Anticommutators of three-fermion operators for the Hubbard model on the infinite honeycomb lattice

The number of electrons is free. h is the hopping below for each spin, plus U(n↑ − ½)(n↓ − ½) on each site of one cell. Letters name the sites of a cell, subscripts give the cell's coordinates, and H is the sum of h over all translations. Enclose the ground-state energy per cell, e₀, for
  (a) the hopping (−a₀₀†b₀₀ − 3b₀₀†a₁₀ − 3b₀₀†a₀₁ + h.c.), with U = 8
  (b) the hopping (−3a₀₀†b₀₀ − 4b₀₀†a₁₀ − 4b₀₀†a₀₁ + h.c.), with U = 8
  (c) the hopping (−a₀₀†b₀₀ − 3b₀₀†a₁₀ − 3b₀₀†a₀₁ + h.c.), with U = 16
  (d) the hopping (−4a₀₀†b₀₀ − b₀₀†a₁₀ − b₀₀†a₀₁ + h.c.), with U = 16

Bounds are rounded outwards (lower ones down, upper ones up). Percentages come from the rounded numbers as printed.

(a) For the annihilator χ of one site and spin, let ζ = 2n − 1 for the opposite spin there. Let η be (U/8)ζχ plus each neighbour's annihilator times a share of that bond's hopping. Then η†η + ηη† is the number r², the sum of the squared coefficients. With A = rχ + η and B = rχ − η, A†A + BB† = 2r(r + K), where K is the site's shares of the bonds plus half its interaction. So K ≥ −r. Take, for one translate of each site,
  at a₁₁, η = ζa₁₁ − (3/2)b₁₀ − (3/2)b₀₁ − (1/2)b₁₁, r² = 1 + 9/4 + 9/4 + 1/4 = 23/4
  at b₀₀, η = ζb₀₀ − (1/2)a₀₀ − (3/2)a₁₀ − (3/2)a₀₁, r² = 1 + 1/4 + 9/4 + 9/4 = 23/4
Each bond's two shares add up to its hopping, so H is the sum of the K over sites and spins, and e₀ ≥ −2(√23/2 + √23/2) = −2√23 ≥ −9.5917.

For an upper bound, use a product of dimers, between which hopping has mean 0. A dimer with hopping t and repulsions U and U′ has the ground-state energy −√(4t² + (U + U′)²/16), and a lone electron has −U/4. Take the dimer b₀₀–a₀₁ in every cell. Then e₀ ≤ −√(36 + 16) = −2√13 ≤ −7.2111.

Hence −9.5917 ≤ e₀ ≤ −7.2111, a gap of 74% of the trial energy's depth below the level of separate atoms (at −4).

(b) Take, for one translate of each site,
  at a₁₁, η = ζa₁₁ − 2b₁₀ − 2b₀₁ − (3/2)b₁₁, r² = 1 + 4 + 4 + 9/4 = 45/4
  at b₀₀, η = ζb₀₀ − (3/2)a₀₀ − 2a₁₀ − 2a₀₁, r² = 1 + 9/4 + 4 + 4 = 45/4
So e₀ ≥ −2(3√5/2 + 3√5/2) = −6√5 ≥ −13.4165.

Take the dimer b₀₀–a₀₁ in every cell. Then e₀ ≤ −√(64 + 16) = −4√5 ≤ −8.9442.

Hence −13.4165 ≤ e₀ ≤ −8.9442, a gap of 90% of the trial energy's depth below the level of separate atoms (at −4).

(c) Take, for one translate of each site,
  at a₁₁, η = 2ζa₁₁ − (3/2)b₁₀ − (3/2)b₀₁ − (1/2)b₁₁, r² = 4 + 9/4 + 9/4 + 1/4 = 35/4
  at b₀₀, η = 2ζb₀₀ − (1/2)a₀₀ − (3/2)a₁₀ − (3/2)a₀₁, r² = 4 + 1/4 + 9/4 + 9/4 = 35/4
So e₀ ≥ −2(√35/2 + √35/2) = −2√35 ≥ −11.8322.

Take the dimer b₀₀–a₀₁ in every cell. Then e₀ ≤ −√(36 + 64) = −10.

Hence −11.8322 ≤ e₀ ≤ −10, a gap of 92% of the trial energy's depth below the level of separate atoms (at −8).

(d) Take, for one translate of each site,
  at a₁₁, η = 2ζa₁₁ − (1/2)b₁₀ − (1/2)b₀₁ − 2b₁₁, r² = 4 + 1/4 + 1/4 + 4 = 17/2
  at b₀₀, η = 2ζb₀₀ − 2a₀₀ − (1/2)a₁₀ − (1/2)a₀₁, r² = 4 + 4 + 1/4 + 1/4 = 17/2
So e₀ ≥ −2(√34/2 + √34/2) = −2√34 ≥ −11.6620.

Take the dimer a₀₀–b₀₀ in every cell. Then e₀ ≤ −√(64 + 64) = −8√2 ≤ −11.3137.

Hence −11.6620 ≤ e₀ ≤ −11.3137, a gap of 11% of the trial energy's depth below the level of separate atoms (at −8).